Enclosing the natural occupation numbers of cyanoacetylene

Cyanoacetylene, HCCCN, is linear, in the order H–C–C′–C″–N along z. It has C–H = 1.08 Å, C–C′ = 1.21 Å, C′–C″ = 1.38 Å and C″–N = 1.16 Å. Ĥ is the Coulomb Hamiltonian of 8 electrons (18 more are frozen) in 9 orbitals: 1π⁴ 2π⁴ of Hartree–Fock (RHF) in cc-pVDZ, and the lowest 5 of the 8 virtual combinations closest to the STO-3G space. Its rounded integrals define a finite-basis problem, not the continuum one. Energies are in mEh, with totals counted from E(RHF) = −168.560 Eh. The Fock levels are 1π −543 (39% on C″), 2π −424 (37% on C), 3π 184 (35% on C), 10σ 431 and 4π 436 (33% on C″). Percentages are uncertified weights of orbitals on atoms and, below, of vectors in excitations i → a of the RHF determinant (only the largest are listed).

ψ is the lowest of 1500 ¹A₁ states (in C₂v), and n₁ ≥ … ≥ n₉ are the eigenvalues of its spin-summed one-electron density matrix. Given sharp floors L under its energy and β under the next level, bound them from the energies E and occupations of trial states φ: the normalized Møller–Plesset wavefunctions through a given order. Bounds are rounded outwards. Widths are taken from the printed bounds; other table entries, intermediate steps and diagnostics use unrounded values.

As an exception, sums of occupations come from their rounded bounds. The margin (±) from Weyl's inequality is rounded up.

The second ¹A₁ level (87% 2π → 3π), rounded down, is β = 170. A verified Cholesky factorization of Ĥ − β plus a rank-one term proves that only ψ lies below it (this step needs the whole matrix, and is not timed below). A converged Temple bound gives L ≈ −149.017. By Eckart, the angle between φ and ψ has sin²θ ≤ (E − L)/(β − L). Half of any orbital's occupation is a probability, sin²α, and no measurement separates two states by more than their angle, so α moves by at most θ. By min–max this holds for each n_k.

Order 2 lies 3.4573 above L, so θ ≤ arcsin √(3.4573/319.017) ≈ 0.1043. Its n₅ = 0.0681 has α = 0.1856, so ψ's lies between 2 sin²(0.1856 − θ) and 2 sin²(0.1856 + θ), in [0.013, 0.164]. Its n₄ = 1.9379 has α = 1.3936, so ψ's lies between 2 sin²(1.3936 − θ) and 2 sin²(1.3936 + θ), in [1.845, 1.990]. Weyl's inequality with the trace distance gives only n₅ = 0.0681 ± 0.209, which does not even prove it positive. The last column divides by the uncertified true n₅ = 0.0804.
φ | dimension | ms to find φ | E − L | θ ≤ | true θ (uncertified) | n₄ of φ | of ψ | n₅ of φ | of ψ | width/n₅
RHF | 1 | <0.1 | 149 | 0.753 | 0.35 | 2 | [1.065, 2] | 0 | [0, 0.935] | 12
order 1 | 87 | 2 | 17.0 | 0.233 | 0.12 | 1.9551 | [1.720, 2] | 0.0500 | [0, 0.292] | 3.6
order 2 | 807 | 3 | 3.46 | 0.105 | 0.060 | 1.9379 | [1.845, 1.990] | 0.0681 | [0.013, 0.164] | 1.9
order 3 | 1445 | 4 | 0.878 | 0.0525 | 0.032 | 1.9328 | [1.889, 1.966] | 0.0736 | [0.039, 0.119] | 1.0
order 4 | 1500 | 5 | 0.245 | 0.0278 | 0.018 | 1.9303 | [1.908, 1.950] | 0.0762 | [0.056, 0.099] | 0.53
order 6 | 1500 | 7 | 0.0250 | 0.00886 | 0.0057 | 1.9274 | [1.920, 1.934] | 0.0792 | [0.072, 0.087] | 0.19
order 8 | 1500 | 9 | 0.00351 | 0.00332 | 0.0018 | 1.9266 | [1.9240, 1.9291] | 0.0801 | [0.0775, 0.0828] | 0.066

With order 8's θ ≤ 0.00332:
occupation | φ's natural orbital | in φ | α | in ψ
n₁, n₂ | 94% 1π | 1.9499 | 1.4118 | [1.9477, 1.9520]
n₃, n₄ | 94% 2π | 1.9266 | 1.3780 | [1.9240, 1.9291]
n₅, n₆ | 99% 3π | 0.0801 | 0.2015 | [0.0775, 0.0828]
n₇, n₈ | 99% 4π | 0.0430 | 0.1471 | [0.0410, 0.0450]
n₉ | 100% 10σ | 0.0010 | 0.0219 | [0.00069, 0.00128]

The weak occupations, from n₅ on, add up to [0.237, 0.257], while 8 less the others gives [0.237, 0.257]. Between 0.02 and 1.98, a common rule for choosing active orbitals, lie n₁ to n₈, and provably no others. Lowering L by 0.1 would widen n₅ to [0.066, 0.095], by 1 to [0.042, 0.130] and by 10 to [0.001, 0.271].

Varying C′–C″, with new orbitals, order 8 gives:
C′–C″ | E − L | β − L | θ ≤ | n₄ of φ | of ψ | n₅ of φ | of ψ
1.20 Å | 0.0111 | 280 | 0.00631 | 1.9129 (2π) | [1.907, 1.919] | 0.0945 (3π) | [0.089, 0.100]
1.38 Å | 0.00351 | 319 | 0.00332 | 1.9266 (2π) | [1.9240, 1.9291] | 0.0801 (3π) | [0.0775, 0.0828]
1.60 Å | 0.00193 | 354 | 0.00234 | 1.9329 (2π) | [1.9312, 1.9347] | 0.0718 (3π) | [0.0700, 0.0736]
1.90 Å | 0.00167 | 375 | 0.00212 | 1.9353 (2π) | [1.9338, 1.9369] | 0.0668 (3π) | [0.0653, 0.0684]
2.20 Å | 0.00170 | 283 | 0.00245 | 1.9359 (1π) | [1.9341, 1.9377] | 0.0647 (3π) | [0.0629, 0.0665]

So n₅ falls at each step up to 1.90 Å.